Casimir inequalities for the spin-(3/2, 1, 1) Heisenberg diamond chain

Each cell n ∈ ℤ has spins aₙ, bₙ and cₙ of lengths 3/2, 1 and 1 (ħ = 1), and

H = Σₙ [aₙ·bₙ + aₙ·cₙ + bₙ·aₙ₊₁ + cₙ·aₙ₊₁ + bₙ·cₙ].

Bound the ground-state energy per cell, e, in exact rationals by adding angular momenta.

Bounds and percentage ranges are rounded outwards (lower ends down, upper ends up), but a fraction's decimal after ≈ is rounded to the nearest. The gap and percentages come from the printed bounds.

Averaged over n, let x = ⟨aₙ·bₙ + aₙ·cₙ + bₙ·aₙ₊₁ + cₙ·aₙ₊₁⟩/4 and y = ⟨bₙ·cₙ⟩, so that e = 4x + y. A block here is two groups of spins, with one coupling inside each and one between them. The pairs in a group of total length A add up to [A(A + 1) − Σs(s + 1)]/2, and groups of lengths A ≥ B have a scalar product in [−B(A + 1), AB]. A block's lowest level, averaged over its images under the lattice's symmetries, is a linear inequality on the means, and a linear program combines these.

Single bonds give x ≥ −5/2 and y ≥ −2, so e ≥ −10 − 2 = −12.

Blocks of three spins:
- b₁·(a₁ + a₂) ≥ −1×(3 + 1), so x ≥ −2 (the last optimum had −5/2).
- (a₁ + b₁ + c₁)² ≥ 3/4 (spin ½ or more) puts its three pairs' sum at or above (3/4 − 15/4 − 2×2)/2, so 2x + y ≥ −7/2 (was −7).
Then e = 2x + (2x + y) ≥ −4 − 7/2 = −15/2 = −7.5. An optimal point is x = −2, y = 1/2.

Blocks of four spins:
- With b₁ + c₁ of length 0, 1 or 2, (a₁ + a₂)·(b₁ + c₁) + 2 b₁·c₁ is at least 0 − 4 = −4, −4 − 2 = −6 or −8 + 2 = −6, so 2x + y ≥ −3 (was −7/2).
Then e = 2x + (2x + y) ≥ −4 − 3 = −7. An optimal point is x = −2, y = 1.

Blocks of five spins:
- a₂·(b₁ + c₁ + b₂ + c₂) ≥ −3/2×(4 + 1), so x ≥ −15/8 (was −2).
Then e = 2x + (2x + y) ≥ −15/4 − 3 = −27/4 = −6.75. An optimal point is x = −15/8, y = 3/4. Such blocks of six gain nothing in x and y alone.

Bring in the uncoupled p = ⟨bₙ·cₙ₊₁ + cₙ·bₙ₊₁⟩/2 and q = ⟨bₙ·bₙ₊₁ + cₙ·cₙ₊₁⟩/2, which must cancel in the end:
- With b₁ + c₁ + b₂ + c₂ of length 0, 1, 2, 3 or 4, 8 a₂·(b₁ + c₁ + b₂ + c₂) + 3 (b₁·c₁ + b₁·b₂ + b₁·c₂ + c₁·b₂ + c₁·c₂ + b₂·c₂) is at least −12, −29, −39, −42 or −42, so 16x + 3y + 3p + 3q ≥ −21.
- With b₁ + c₁ and b₂ + c₂ of lengths (0, 0), (0, 1), (0, 2), (1, 0), (1, 1), (1, 2), (2, 0), (2, 1) or (2, 2), −3 (b₁ + c₁)·(b₂ + c₂) + b₁·c₁ + 3 b₂·c₂ is at least −8, −5, 1, −7, −7, −4, −5, −8 or −8, so 2y − 3p − 3q ≥ −4.
Then e = (4/5)x + (1/5)(16x + 3y + 3p + 3q) + (1/5)(2y − 3p − 3q) ≥ −3/2 − 21/5 − 4/5 = −13/2 = −6.5. An optimal point is x = −15/8, y = 1, p = 1, q = 1.

All two-group blocks of up to six among seven consecutive spins (ordered a₁, b₁, c₁, a₂, …), with 9 unknowns, stay at −13/2. The uncoupled p and q were picked with hindsight, by trying subsets of the means in this program's certificate.

From above, take products of blocks in which two groups at full length are coupled to their least total spin. The projection theorem gives the moments, and a bond between blocks has their product. Periods of 1, 2 and 3 cells were searched.
- Single spins, repeated every cell: point a₁ up and b₁, c₁ down. Then x = −3/2 and y = 1, so e ≤ −5.
- Pairs: nothing lower was found.
- Up to five spins, repeated every two cells: couple b₁ + c₁ + b₂ + c₂ (spin 4) with a₂ to total spin 5/2, pointing down, so that, for example, ⟨b₁·a₂⟩ = −15/8, ⟨bᶻ₁⟩ = −25/28 and ⟨aᶻ₂⟩ = 15/14; point a₁ up. Then x = (−4×75/56 − 4×15/8)/8 = −45/28 and y = 1, so e ≤ −38/7 ≈ −5.4286.

Numerically, weighted clusters of 8 spins certify e ≥ −6.365 (0.3 s for the best cluster tried), and a matrix-product state of bond dimension 32 certifies e ≤ −6.250 (0.9 s). The gap between the rational bounds −13/2 and −38/7 is 1.07, about 17% of |e| ≈ 6.250. By the numerical bounds, the rational lower bound's own error is 12 to 24% of that gap.

The matrix-product state has x = −1.8127, y = 1.0000, p = 0.8876 and q = 0.8876 (uncertified). Its excess over −13/2, which includes its own error, is the sum of each inequality's slack times its multiplier:

inequality | slack | multiplier | product
x ≥ −15/8 | 0.0623 | 4/5 | 0.0498
16x + 3y + 3p + 3q ≥ −21 | 0.3224 | 1/5 | 0.0645
2y − 3p − 3q ≥ −4 | 0.6744 | 1/5 | 0.1349

These products, from the rounded means, add up to 0.2492.

With coupling J on the y bonds, e = 4x + Jy. Keep to coupled pairs. Other blocks then matter too:
- With b₁ + c₁ of length 0, 1 or 2, (a₁ + a₂)·(b₁ + c₁) + 4 b₁·c₁ is at least 0 − 8 = −8, −4 − 4 = −8 or −8 + 4 = −4, so x + y ≥ −2.

J | optimal x, y | e ≥
0 to 2 | −15/8, 3/4 | −15/2 + (3/4)J
2 to 4 | −1, −1 | −4 − J